A strict-correlation bound on the ground state of six electrons hopping on 7 sites of a square lattice

A finite lattice model has six spin-½ electrons, at most two per site. The sites are A (0,0), B (1,0), C (0,1), D (1,1), E (2,1), F (0,2), G (1,2):

  A B
  C D E
  F G

The Coulomb pair energy 60/r is rounded to w = 60, 42, 30, 27 at squared distances r² = 1, 2, 4, 5. A pair on one site has w = 120. A trap 3r² around D gives the rounded site energies v = A 6, B 3, C 3, D 0, E 3, F 6, G 3. With n_i counting the particles on site i, the Hamiltonian is Ĥ = T + Σ v_i n_i + W, where W is the total repulsion and T hops with amplitude −t = −20 along the bonds AB, AC, BD, CD, CF, DE, DG, FG. E₀ is its lowest eigenvalue.

Bounds are rounded outwards (lower ones down, upper ones up). Gaps come from the printed numbers.

The pair energies are
    A   B   C   D   E   F   G
A 120  60  60  42  27  30  27
B     120  42  60  42  27  30
C         120  60  30  60  42
D             120  60  42  60
E                 120  27  42
F                     120  60
G                         120

Upper bounds. Without hopping, the best configuration (list of occupied sites) is ABCEFG, with repulsion 606 and site energy 24, so E₀ ≤ 630. A trial vector from diagonalizing 1225 states of least |S_z| gives E₀ ≤ 544.84, with ⟨n⟩ = A 1.09, B 0.82, C 0.45, D 0.50, E 1.24, F 1.09, G 0.82 (rounding makes them total 6.01). Gaps are relative to the 85.16 that hopping gains.

Lower bounds. For any potential u, Ĥ = (T + Σ (v_i + u_i) n_i) + (W − Σ u_i n_i). The first part describes free fermions, and is at least the sum of its lowest filled levels, which are rounded down here. The second is classical, and is at least its minimum over the 357 configurations.
1. Take u = 0. The filled levels sum to −2·47.85 − 2·15.56 − 2·12.56 = −151.94. The classical minimum is 606, at ABCEFG. So E₀ ≥ 454.06 (gap 107%).
2. Take u = −v, which leaves bare hopping. The filled levels sum to −2·50.49 − 2·20.00 − 2·15.85 = −172.68. The classical minimum is 606 + 24 = 630, at ABCEFG. So E₀ ≥ 457.32 (gap 103%).
3. Take the mean field of the trial occupations, Σ_{j≠i} w_ij ⟨n_j⟩ + 60⟨n_i⟩, rounded and shifted: u = (5, 24, 48, 75, 0, 5, 24). The filled levels sum to −2·18.03 − 2·2.55 − 2·1.20 = −43.56. The classical minimum is 606 − 106 = 500, at ABCEFG. So E₀ ≥ 456.44 (gap 104%).
4. Maximize over u, which is Kohn–Sham theory with the strictly correlated functional, and round: u = (2, 0, 20, 50, 9, 2, 0). The filled levels sum to −2·32.76 − 2·14.66 + 2·2.20 = −90.44. The classical minimum is 606 − 33 = 573, at ABCEFG (tied with ABDEFG). So E₀ ≥ 482.56 (gap 73%).

Before u is rounded, mixtures of the free ground states and of the classical minima share one density, A 1.00, B 1.00, C 0.54, D 0.46, E 1.00, F 1.00, G 1.00 (uncertified). The determinant of the filled levels is itself a trial state, with energy at most 577.7. The gap of 62.28 has two sources: the trial vector lies 18.19 above step 4's sum of levels and 44.09 above its classical minimum. Eight of the vector's likeliest configurations are
configuration | repulsion W | Σu | W − Σu above its minimum | probability
ABDEFG | 636 | 63 | 0 | 0.112
ABCEFG | 606 | 33 | 0 | 0.099
ABEEFG | 630 | 22 | 35 | 0.072
ABDEFF | 663 | 65 | 25 | 0.049
AADEFG | 663 | 65 | 25 | 0.049
ABCDEF | 669 | 83 | 13 | 0.034
ACDEFG | 669 | 83 | 13 | 0.034
AABEFG | 636 | 15 | 48 | 0.029

Changing the hopping, with u optimized anew and each gap relative to that hopping's gain:
t | E₀ ≥, with u = 0 | E₀ ≥, best u | E₀ ≤ | gap
1 | 614.4 | 624.348 | 629.702 | 1797%
3 | 599.4 | 611.98 | 627.37 | 585%
10 | 540.1 | 561.39 | 604.94 | 174%
20 | 454.0 | 482.56 | 544.84 | 73%
30 | 367.8 | 402.17 | 469.10 | 42%
100 | −236.4 | −189.26 | −110.78 | 11%